A one-dimensional mixture of four Bose gases and one Fermi gas with contact repulsion

Spinless particles fill an infinite line, with ħ = 1, total density 1 and pair potentials λc δ(x − x′). We bound the ground-state energy per particle, E, at λ = 0.05, 0.1, 0.5 and 2.

Species | Density | Mass | c with A | c with B | c with C | c with D | c with E
A (boson) | 0.4 | 1 | 4 | 3 | 2 | 0 | 1
B (boson) | 0.3 | 1 | 3 | 4 | 2 | 0 | 2
C (boson) | 0.1 | 1 | 2 | 2 | 3 | 2 | 2
D (boson) | 0.1 | 1 | 0 | 0 | 2 | 4 | 1
E (fermion) | 0.1 | 1 | 1 | 2 | 2 | 1 | –

Bounds on E and e(γ) are rounded outwards (lower ones down, upper ones up). Gaps come from the printed numbers.

A Lieb–Liniger gas of density n, inverse mass μ and coupling g has the energy density μn³e(γ)/2, with γ = g/(μn). Here e rises from γ at weak coupling to π²/3, and is enclosed from its integral equation, at the unrounded γ. The lowest state of any symmetry is bosonic, so this is a lower bound for any set of species that share μ and g. Split H into such pieces, where the μ's of those that hold a species add to at most its 1/mass, and the g's of those that hold a pair to at most its λc. The pieces' energies add to a lower bound. Like fermions never meet, so their coupling counts as ∞.

λ | Piece | n | μ | g | γ | e(γ) ≥ | Energy
0.05 | ABCE | 0.9 | 0.27 | 0.05 | 0.206 | 0.1688 | 0.01661
0.05 | ABC | 0.8 | 0.3 | 0.05 | 0.208 | 0.1707 | 0.01311
0.05 | CDE | 0.3 | 0.19 | 0.05 | 0.877 | 0.5775 | 0.00148
0.05 | AB | 0.7 | 0.26 | 0.05 | 0.275 | 0.2184 | 0.00974
0.05 | BE | 0.4 | 0.17 | 0.05 | 0.735 | 0.5022 | 0.00273
0.05 | A | 0.4 | 0.17 | 0.05 | 0.735 | 0.5022 | 0.00273
0.05 | D | 0.1 | 0.81 | 0.15 | 1.85 | 0.9976 | 0.00040
0.05 | E | 0.1 | 0.37 | ∞ | ∞ | 3.289 | 0.00061
So E ≥ 0.0474. Unused coupling: CD 0.05.
0.1 | ABCE | 0.9 | 0.3 | 0.1 | 0.370 | 0.2835 | 0.03100
0.1 | ABC | 0.8 | 0.28 | 0.1 | 0.446 | 0.3326 | 0.02384
0.1 | CDE | 0.3 | 0.33 | 0.1 | 1.01 | 0.6440 | 0.00287
0.1 | AB | 0.7 | 0.24 | 0.1 | 0.595 | 0.4230 | 0.01741
0.1 | BE | 0.4 | 0.174 | 0.1 | 1.44 | 0.8362 | 0.00466
0.1 | A | 0.4 | 0.18 | 0.1 | 1.39 | 0.8161 | 0.00470
0.1 | D | 0.1 | 0.67 | 0.3 | 4.48 | 1.677 | 0.00056
0.1 | E | 0.1 | 0.196 | ∞ | ∞ | 3.289 | 0.00032
So E ≥ 0.0853. Unused coupling: CD 0.1.
0.5 | ABCE | 0.9 | 0.34 | 0.5 | 1.63 | 0.9156 | 0.1135
0.5 | ABC | 0.8 | 0.29 | 0.5 | 2.16 | 1.102 | 0.0818
0.5 | CDE | 0.3 | 0.37 | 0.5 | 4.50 | 1.682 | 0.0084
0.5 | AB | 0.7 | 0.24 | 0.5 | 2.98 | 1.345 | 0.0554
0.5 | BE | 0.4 | 0.13 | 0.5 | 9.62 | 2.282 | 0.0095
0.5 | A | 0.4 | 0.13 | 0.5 | 9.62 | 2.282 | 0.0095
0.5 | D | 0.1 | 0.63 | 1.5 | 23.8 | 2.803 | 0.0009
0.5 | E | 0.1 | 0.16 | ∞ | ∞ | 3.289 | 0.0003
So E ≥ 0.279. Unused coupling: CD 0.5.
2 | ABCE | 0.9 | 0.45 | 2 | 4.94 | 1.758 | 0.2884
2 | ABC | 0.8 | 0.33 | 2 | 7.58 | 2.104 | 0.1777
2 | CDE | 0.3 | 0.22 | 1.3 | 19.7 | 2.716 | 0.0081
2 | AB | 0.7 | 0.22 | 2 | 13.0 | 2.485 | 0.0938
2 | DE | 0.2 | 0.329 | 0.7 | 10.6 | 2.353 | 0.0031
2 | D | 0.1 | 0.451 | 6 | 133 | 3.193 | 0.0007
2 | E | 0.1 | 0.001 | ∞ | ∞ | 3.289 | 2×10⁻⁶
So E ≥ 0.571. Unused coupling: AA 2, BB 2, BE 2, CC 0.7, CD 2.7, CE 0.7.

From above, a group of species shares one Lieb–Liniger wavefunction, with μ averaged over its particles and g over its pairs. Groups that overlap are independent, and add the mean field λc n n′ for each two of their species. Separate domains divide the line; n is then the density inside one, and its energy is weighted by its share.

λ | Group | Domain (share) | n | μ | g | γ | e(γ) ≤ | Energy
0.05 | ABC | 1 (1) | 0.8 | 1 | 0.15859375 | 0.198 | 0.16334 | 0.04182
0.05 | D | 1 (1) | 0.1 | 1 | 0.2 | 2.00 | 1.0504 | 0.00053
0.05 | E | 1 (1) | 0.1 | 1 | ∞ | ∞ | 3.2899 | 0.00164
Mean field adds 0.00750, so E ≤ 0.0515.
0.1 | ABC | 1 (1) | 0.8 | 1 | 0.3171875 | 0.396 | 0.3007 | 0.07698
0.1 | D | 1 (1) | 0.1 | 1 | 0.4 | 4.00 | 1.585 | 0.00079
0.1 | E | 1 (1) | 0.1 | 1 | ∞ | ∞ | 3.290 | 0.00165
Mean field adds 0.01500, so E ≤ 0.0945.
0.5 | A | 1 (0.55) | 8/11 | 1 | 2 | 2.75 | 1.285 | 0.1359
0.5 | D | 1 (0.55) | 2/11 | 1 | 2 | 11.0 | 2.378 | 0.0039
0.5 | E | 1 (0.55) | 2/11 | 1 | ∞ | ∞ | 3.290 | 0.0054
0.5 | BC | 2 (0.45) | 8/9 | 1 | 51/32 | 1.79 | 0.9761 | 0.1542
Mean field adds 0.0455, so E ≤ 0.345.
2 | A | 1 (0.53) | 40/53 | 1 | 8 | 10.6 | 2.352 | 0.2679
2 | E | 1 (0.53) | 10/53 | 1 | ∞ | ∞ | 3.290 | 0.0059
2 | B | 2 (0.36) | 5/6 | 1 | 8 | 9.60 | 2.282 | 0.2377
2 | D | 2 (0.36) | 5/18 | 1 | 8 | 28.8 | 2.879 | 0.0111
2 | C | 3 (0.11) | 10/11 | 1 | 6 | 6.60 | 1.996 | 0.0825
Mean field adds 0.1509, so E ≤ 0.756.

Method | λ = 0.05 | λ = 0.1 | λ = 0.5 | λ = 2
E ≥, pieces of one species (0.1 s per λ) | 0.0205 | 0.0342 | 0.087 | 0.130
E ≥, pieces of up to two species (0.2 s) | 0.0398 | 0.0707 | 0.219 | 0.394
E ≥, pieces of up to three species (0.2 s) | 0.0469 | 0.0844 | 0.274 | 0.550
E ≥, pieces of up to four species (0.2 s) | 0.0474 | 0.0853 | 0.279 | 0.571
E ≥, pieces of up to five species (0.3 s) | 0.0474 | 0.0853 | 0.279 | 0.571
E ≤, all independent | 0.0531 | 0.0993 | 0.413 | 1.431
E ≤, one group | 1.6450 | 1.6450 | 1.645 | 1.645
E ≤, all apart | 0.1130 | 0.1896 | 0.572 | 1.105
E ≤, best grouping | 0.0515 | 0.0945 | 0.345 | 0.756
best gap/upper bound | 8.0% | 9.7% | 19% | 24%